Contact forces on a line: energy bounds for ABCD with masses 2 : 1 : 2 : 3

Particles on a continuous line, at zero total momentum, have H = Σpᵢ²/2mᵢ − Σgᵢⱼ δ(xᵢ − xⱼ), with ħ = 1, masses m_A = 2, m_B = 1, m_C = 2 and m_D = 3, and couplings g_AB = 2, g_AC = 2, g_AD = 1, g_BC = −1, g_BD = 3 and g_CD = −1. Bound the bottom E of the spectrum of ABCD, and test its stability.

Bounds given as decimals are rounded outwards (lower ones down, upper ones up), and decimal values of ε down. Percentages come from the printed numbers.

Pairs. If the kinetic energy is shared out as Σaᵢⱼpᵢⱼ², with pᵢⱼ conjugate to xᵢ − xⱼ, each attractive pair contributes at least −g²/4a. With μ the reduced mass, the naive a = 1/(6μ) drops the pairs' overall motion, and Hall and Post's a = (mᵢ + mⱼ)/(2μΣm) does not. Their optimized version also mixes spectators' momenta into each pᵢⱼ (particles are numbered alphabetically). Percentages are gaps to the best upper bound, relative to its size.
The attractive pairs AB, AC, AD and BD get a = (1/4, 1/6, 5/36, 2/9) and E ≥ −4 − 6 − 9/5 − 81/8 = −877/40 (204%), or a = (9/32, 1/4, 25/96, 1/3) and E ≥ −32/9 − 4 − 24/25 − 27/4 ≥ −15.266 (111%). With p₁₂ = (p₁ − p₂)/2 + (4/17)p₃ − (1/34)p₄, p₁₃ = (p₁ − p₃)/2 + (5/19)p₂ + (9/38)p₄, p₁₄ = (p₁ − p₄)/2 − (1/7)p₂ + (1/7)p₃ and p₂₄ = (p₂ − p₄)/2 − (3/26)p₁ − (2/13)p₃, the shares can be a = (0.44387, 0.44297, 0.18025, 0.54475), rounded down, and E ≥ −10.028 (39%).

Orderings. Cut space into the orderings of the particles, and split each contact's g into shares y and y′ for the two orderings that meet there. In one ordering, give the particles numbers u that step up by y from left to right. Completing the squares |∂ᵢΨ + 2mᵢuᵢΨ|², with Σmu shifted to 0, absorbs those shares and leaves the energy ε = −2[Σmu² − (Σmu)²/Σm], so E ≥ min ε. One choice is y = g/2. Another is Barta's, 2mᵢuᵢ = −∂ᵢ ln ψ for ψ = exp(−Σκᵢⱼ|xᵢ − xⱼ|) with κ = μg, and then ε is ψ's local energy. Mirror images are counted together.
Here κ = 4/3 (AB), 2 (AC), 6/5 (AD), −2/3 (BC), 9/4 (BD) and −6/5 (CD).
ordering | ε for y = g/2 | 2mu from ψ | its ε
ABCD | −2 | −68/15, −1/4, 38/15, 9/4 | −7.618
ABDC | −263/16 | −68/15, −1/4, 93/20, 2/15 | −8.778
ACBD | −167/16 | −68/15, 58/15, −19/12, 9/4 | −10.973
ACDB | −95/16 | −68/15, 58/15, −9/4, 35/12 | −13.973
ADBC | −127/16 | −68/15, 3/20, 17/4, 2/15 | −14.178
ADCB | −7/4 | −68/15, 3/20, 22/15, 35/12 | −9.933
BACD | −95/16 | −35/12, −28/15, 38/15, 9/4 | −7.573
BADC | −55/16 | −35/12, −28/15, 93/20, 2/15 | −8.733
BCAD | −23/4 | −35/12, −22/15, 32/15, 9/4 | −6.773
BDAC | −207/16 | −35/12, 9/4, 8/15, 2/15 | −5.173
CABD | −527/16 | −2/15, −8/15, −19/12, 9/4 | −2.173
CBAD | −71/16 | −2/15, −17/4, 32/15, 9/4 | −11.018
Halving is limited by CABD, where u = (0, 1, 2, 7/2) and E ≥ −2[171/4 − (29/2)²/8] = −527/16 (356%). Barta's choice is limited by ADBC, and gives E ≥ −14.178 (96%).

Best shares. Maximizing min ε, with y + y′ ≥ g at each contact, is a convex problem, whose solution is rounded here. The last column compares its multipliers with the orderings' probabilities in the best one-term trial state, each rounded so that they add up to 1.
ordering | y | ε | probability
ABCD | 0.86, 0.91, −0.2 | −8.053 | <0.001 / 0.025
ABDC | 0.59, 1.2, −0.8 | −8.081 | 0.101 / 0.081
ACBD | 1.5, −1.91, 1.54 | −8.058 | 0.117 / 0.053
ACDB | 1.56, −1.14, 1.46 | −8.065 | 0.123 / 0.058
ADBC | 0.65, 1.8, −1.72 | −8.087 | 0.140 / 0.086
ADCB | 0.74, 0.15, 0.72 | −3.771 | <0.001 / 0.030
BACD | 1.14, 1.05, −0.25 | −8.027 | <0.001 / 0.032
BADC | 1.41, 0.87, −0.67 | −8.038 | 0.124 / 0.101
BCAD | 0.8, 0.95, 0.26 | −8.082 | <0.001 / 0.034
BDAC | 1.84, 0.13, 0.44 | −8.090 | 0.154 / 0.210
CABD | 0.5, 0.05, 1.16 | −7.994 | 0.104 / 0.192
CBAD | −1.8, 1.95, 0.35 | −8.070 | 0.137 / 0.098
So E ≥ −8.090, and with six decimals in y, E ≥ −8.063 (12%, 0.1 s).

Upper bounds. The state exp(−Σ c × gap between neighbours) is continuous if each rate c depends only on the two groups that the gap separates, and an ordering then has weight Π1/c, as does its mirror image.
Barta's ψ has c = 68/15 (A|BCD), 35/12 (B|ACD), 2/15 (C|ABD), 9/4 (D|ABC), 287/60 (AB|CD), 2/3 (AC|BD) and 263/60 (AD|BC), and the weighted mean of its unrounded ε gives E ≤ −5.005. Rates (4, 3.2, 1.1, 3.5, 4.8, 2.3, 4.5) give −6.949, and a sum of six such terms gives −7.223 (2.6 s).

Result. The same method bounds the fragments, whose energies are the break-up thresholds. For the whole cluster, −8.063 ≤ E ≤ −7.223. The thresholds obey E(ABD) ≥ −6.887, E(BD) + E(AC) ≥ −5.375, E(BCD) ≥ −3.375 and E(ABC) ≥ −2.895, and the rest are no lower than the last, so ABCD is stable by at least 0.33.